Electron capture from Li²⁺ (n = 1) into S¹⁵⁺ (n = 4)

An electron in ℝ³ has H = −½Δ − 16/r_A − 3/r_B in atomic units, with A and B fixed R apart. In ξ = (r_A+r_B)/R and η = (r_B−r_A)/R, the level 4fσ of SLi¹⁸⁺ has axial angular momentum m = 0, no node in ξ and 3 nodes in η, and 5gσ has one more in η (the names are those of the united atom). How close do their energies E come for 2.5 ≤ R ≤ 4?

Bounds are rounded outwards (lower ones down, upper ones up). Percentages and the tables' bounds on the gap come from the printed numbers.

A's n = 4 parabolic state with n₁ = 0, n₂ = 3 has E ≈ −8 − 3/R − 27/(8R²) − 117/(32R³), and B's n = 1 state with n₂ = 0 has E ≈ −9/2 − 16/R. To order 1/R these uncertified curves meet at 13/(7/2) = 3.71, and with all their terms at 3.33. Their combinations have 3 + 0 = 3 or 4 nodes in η.

With E = −2p²/R², 2r_Ar_B(H−E) is the sum of X = −∂(ξ²−1)∂ + p²(ξ²−1) − 19Rξ on ξ > 1 and Y = −∂(1−η²)∂ + p²(1−η²) − 13Rη on |η| < 1. Both levels use X's lowest eigenvalue α, with Y's fourth or fifth β. Those never coincide, so 4fσ and 5gσ can't cross. As α + β grows with p and vanishes at a level, the level is above a trial energy exactly when α + β > 0 there. On Laguerre and Legendre series, X and Y are diagonal plus a sum of squares. Dropping the squares beyond a cut gives exact floors under α and β, and zeroing the coefficients beyond it gives ceilings.
At R = 3.45 and p = 7.4, 4fσ has α ≤ −54.6 and β ≤ 54.0, so α + β ≤ −0.6, and 5gσ has α ≥ −54.7 and β ≥ 54.8, so α + β ≥ 0.1. In Y, 54.76(1−η²) − 44.85η crests at η = −0.41 with the value 63.9, 10.0 above 4fσ's β ≈ 53.9, so the electron has to tunnel from B to A.

At 3.45, cuts at N Laguerre and L Legendre terms give:
N | L | 4fσ | 5gσ | apart by at least | time
2 | 6 | [−64.2, −9.1] | [−34.1, −6.6] | overlap | 10 ms
2 | 8 | [−21.2, −9.2] | [−16.3, −8.0] | overlap | 10 ms
2 | 10 | [−10.13, −9.24] | [−9.25, −8.92] | overlap | 10 ms
2 | 12 | [−9.50, −9.33] | [−9.22, −9.11] | 0.11 | 10 ms
3 | 14 | [−9.362, −9.357] | [−9.130, −9.127] | 0.227 | 10 ms

From 2.5 to 4 the two trade places. The last column has each one's probability (uncertified) of being on B's side of the crest in Y's potential.
R | 4fσ | 5gσ | gap ≤ | on B
2.5 | [−11.2, −11.1] | [−9.7, −9.6] | 1.6 | 0.76, 0.24
3 | [−10.04, −10.03] | [−9.45, −9.44] | 0.60 | 0.73, 0.26
3.2 | [−9.69, −9.68] | [−9.33, −9.32] | 0.37 | 0.63, 0.35
3.45 | [−9.3584, −9.3583] | [−9.1282, −9.1281] | 0.231 | 0.26, 0.73
3.7 | [−9.19, −9.18] | [−8.86, −8.85] | 0.34 | 0.04, 0.95
4 | [−9.05, −9.04] | [−8.53, −8.52] | 0.53 | <0.01, 0.99

A table says nothing between its rows, but the product RE falls as R grows, by the virial theorem. So on a stretch [x, y] the gap is at least (y × 5gσ's floor at y − x × 4fσ's ceiling at x)/y. For instance,
on [3.85, 4], (3.85×9.1 − 4×8.53)/4 ≥ 0.228;
on [3.74, 3.85], (3.74×9.16 − 3.85×8.69)/3.85 ≥ 0.208;
on [3.658, 3.74], (3.658×9.2 − 3.74×8.82)/3.74 ≥ 0.178;
on [3.468, 3.505], (3.468×9.341 − 3.505×9.073)/3.505 ≥ 0.169;
on [3.432, 3.468], (3.432×9.376 − 3.468×9.111)/3.468 ≥ 0.167;
on [3.395, 3.432], (3.395×9.415 − 3.432×9.146)/3.432 ≥ 0.167;
on [2.76, 3], (2.76×10.53 − 3×9.45)/3 ≥ 0.237;
on [2.5, 2.76], (2.5×11.17 − 2.76×9.59)/2.76 ≥ 0.527.
16 stretches prove a gap of at least 0.150, 34 stretches (0.5 s) prove 0.210, and 75 stretches (1.2 s) prove 0.226. So the least gap is in [0.226, 0.231], which fixes it to 2.2%; its top end is 5.1% of Li²⁺'s n = 1 binding energy.

The slopes of the two series differ by 13/R² − 6.75/R³ − 11.0/R⁴ = 0.850 at R = 3.45. With that, Landau–Zener theory (no bound) gives even odds of capture in one passage at the radial speed π(0.231)²/(2 ln 2 × 0.850) = 0.14.